Order of two Bloch levels at Γ in a square lattice with plane group p4gm

A particle in the infinite continuum has H = −∇² + V, with

V = 12 C₁
C₁ = sin 4x sin y − sin x sin 4y

Lengths are in units of a/2π and energies of (2πħ/a)²/2m, for a square of side a. Reciprocal vectors G = (h, j) have integer entries, and |G|² = h² + j².

At Bloch vector k = (0, 0), sector A is odd under (x, y) → (−x + π, y + π) and (−y + π, −x + π). Sector B is even under (x + π, −y + π), and odd under (−x + π, y + π). Bound their lowest levels, E_A and E_B, and Δ = E_B − E_A.

Bounds are rounded outwards (lower ones down, upper ones up). Percentages and bounds on Δ come from the printed numbers.

Term by term V ≥ −(12×2) = −24, and subdividing the cell proves V ≥ v = −22.3.

Sector A has symmetrized waves of kinetic energy 1, 5, 9, …, of which eleven are needed.

function | kinetic energy t | mean square
f₁ = cos x + cos y | 1 | 1
f₂ = cos 2x cos y + cos x cos 2y | 5 | 1/2
f₃ = sin 3x sin y − sin x sin 3y | 10 | 1/2
f₄ = cos 3x cos 2y + cos 2x cos 3y | 13 | 1/2
f₅ = sin 4x sin 2y − sin 2x sin 4y | 20 | 1/2
f₆ = cos 4x cos 3y + cos 3x cos 4y | 25 | 1/2
f₇ = sin 5x sin y − sin x sin 5y | 26 | 1/2
f₈ = cos 5x cos 2y + cos 2x cos 5y | 29 | 1/2
f₉ = cos 5x cos 4y + cos 4x cos 5y | 41 | 1/2
f₁₀ = cos 7x + cos 7y | 49 | 1
f₁₁ = cos 7x cos 2y + cos 2x cos 7y | 53 | 1/2

C₁f₁ = (1/2) f₃ + (1/2) f₅ + (1/2) f₇
Vf₁ = 6 f₃ + 6 f₅ + 6 f₇
C₁f₃ = (1/4) f₁ − (1/4) f₂ − (1/4) f₄ + (1/4) f₆ + (1/4) f₈ − (1/4) f₉ − (1/4) f₁₀ + (1/4) f₁₁
Vf₃ = 3 f₁ − 3 f₂ − 3 f₄ + 3 f₆ + 3 f₈ − 3 f₉ − 3 f₁₀ + 3 f₁₁

So f₁ has energy θ = 1, and squared couplings (after normalization) w₃ = 6²/2 = 18, w₅ = 6²/2 = 18 and w₇ = 6²/2 = 18. Orthogonal to f₁ and f₃, H ≥ t + v ≥ 5 − 22.3 = −17.3. So E = −17.68 is a lower bound if the Schur complement of H − E on f₁ and f₃ is nonnegative. Each other function lowers that by at most the product of its couplings over t + v − E, which leaves [[a, b], [b, c]], with
a = 18.68 − 18/15.38 − 18/21.38 ≥ 16.667
c = 13.84 − 4.5/0.38 − 4.5/8.38 − 4.5/20.38 − 4.5/24.38 − 4.5/36.38 − 9/44.38 − 4.5/48.38 ≥ 0.636
b = 3
As a > 0 and ac ≥ b², E_A ≥ −17.68. From above, f₁ + u f₃ has energy (1 + 6 u + 5 u²)/(1 + 0.5 u²), and u = −0.56 gives E_A ≤ −0.68.

Sector B starts at t = 1, 2, 4, …, of which eight are needed.

function | t | mean square
g₁ = sin y | 1 | 1/2
g₂ = sin x cos 3y | 10 | 1/4
g₃ = sin 4x | 16 | 1/2
g₄ = sin 4x cos 2y | 20 | 1/4
g₅ = cos 3x sin 4y | 25 | 1/4
g₆ = sin x cos 5y | 26 | 1/4
g₇ = cos 5x sin 4y | 41 | 1/4
g₈ = cos 8x sin y | 65 | 1/4

C₁g₁ = −(1/2) g₂ + (1/2) g₃ − (1/2) g₄ + (1/2) g₆
Vg₁ = −6 g₂ + 6 g₃ − 6 g₄ + 6 g₆
C₁g₃ = (1/2) g₁ − (1/2) g₅ + (1/2) g₇ − (1/2) g₈
Vg₃ = 6 g₁ − 6 g₅ + 6 g₇ − 6 g₈

Here θ = 1, and w₂ = 6²/2 = 18, w₃ = 6² = 36, w₄ = 6²/2 = 18 and w₆ = 6²/2 = 18. Keeping g₁ and g₃, with E = −20.31 below 2 − 22.3:
a = 21.31 − 18/8.01 − 18/18.01 − 18/24.01 ≥ 17.313
c = 36.31 − 18/23.01 − 18/39.01 − 18/63.01 ≥ 34.78
b = 6
As a > 0 and ac ≥ b², E_B ≥ −20.31. From above, g₁ + u g₃ has energy (1 + 12 u + 16 u²)/(1 + u²), and u = −0.35 gives E_B ≤ −1.10.

So far −19.63 ≤ Δ ≤ 16.58, which leaves the order open. Now let P project on a sector's n functions of least kinetic energy, listed above or not. Ritz's upper bound ignores the rest. Schur's lower bound keeps the couplings to them, but lowers V to −22.3 among them. Aronszajn's lowers W = V + 22.3 ≥ 0 to WP(PWP)⁻¹PW, and also bounds the second level, which Temple's inequality needs.

sector | n | Ritz (upper) | Schur | Aronszajn | Temple | (upper − best lower)/splitting | time
A | 1 | 1.00 | −17.31 | −17.31 | no bound | 707% | 3 ms
A | 3 | 1.00 | −14.30 | −12.94 | no bound | 538% | 2 ms
A | 7 | −1.84 | −4.83 | −4.39 | −9.65 | 98% | 3 ms
A | 16 | −2.65 | −2.86 | −2.85 | −3.81 | 7.7% | 3 ms
A | 36 | −2.7773 | −2.7785 | −2.7784 | −2.7942 | 0.042% | 5 ms
A | 80 | −2.77822325 | −2.77822403 | −2.77822402 | −2.77824904 | 3.0×10⁻⁵% | 12 ms
B | 1 | 1.00 | −20.31 | −20.31 | no bound | 823% | 3 ms
B | 3 | 1.00 | −18.23 | −17.34 | no bound | 708% | 3 ms
B | 7 | −0.41 | −14.95 | −13.04 | no bound | 488% | 3 ms
B | 17 | −3.68 | −7.42 | −6.57 | no bound | 112% | 4 ms
B | 40 | −5.21 | −5.44 | −5.41 | −8.89 | 7.7% | 6 ms
B | 89 | −5.3660 | −5.3675 | −5.3675 | −5.4238 | 0.058% | 16 ms
B | 198 | −5.36727909 | −5.36727928 | −5.36727929 | −5.36729533 | 7.3×10⁻⁶% | 58 ms

Hence −2.58905603 ≤ Δ ≤ −2.58905507, and B is lower. Among all the levels at this k (uncertified), E_A is band 6.

First-order perturbation theory gives Δ = 0, missing the splitting. Second order gives 1 − 18/9 − 18/19 − 18/25 ≈ −2.667 for A, which is provably too high, by about 4.3% of |Δ|. For B it gives 1 − 18/9 − 36/15 − 18/19 − 18/25 ≈ −5.067, which is provably too high, by about 12% of |Δ|.

Against E_B ≈ −5.37, at n = 7 the Ritz value, −0.41, is 4.96 too high and the Schur bound, −14.95, is 9.58 too low. The omitted part of the state has mean kinetic energy 17 and mean potential −8 (uncertified), where the bound assumes −22.3. Giving every omitted function the least of their kinetic energies, 10, makes the Schur bound −17.95, which multiplies its error by 1.3. Using the floor −24 instead makes the Schur bound −16.35, which multiplies its error by 1.1.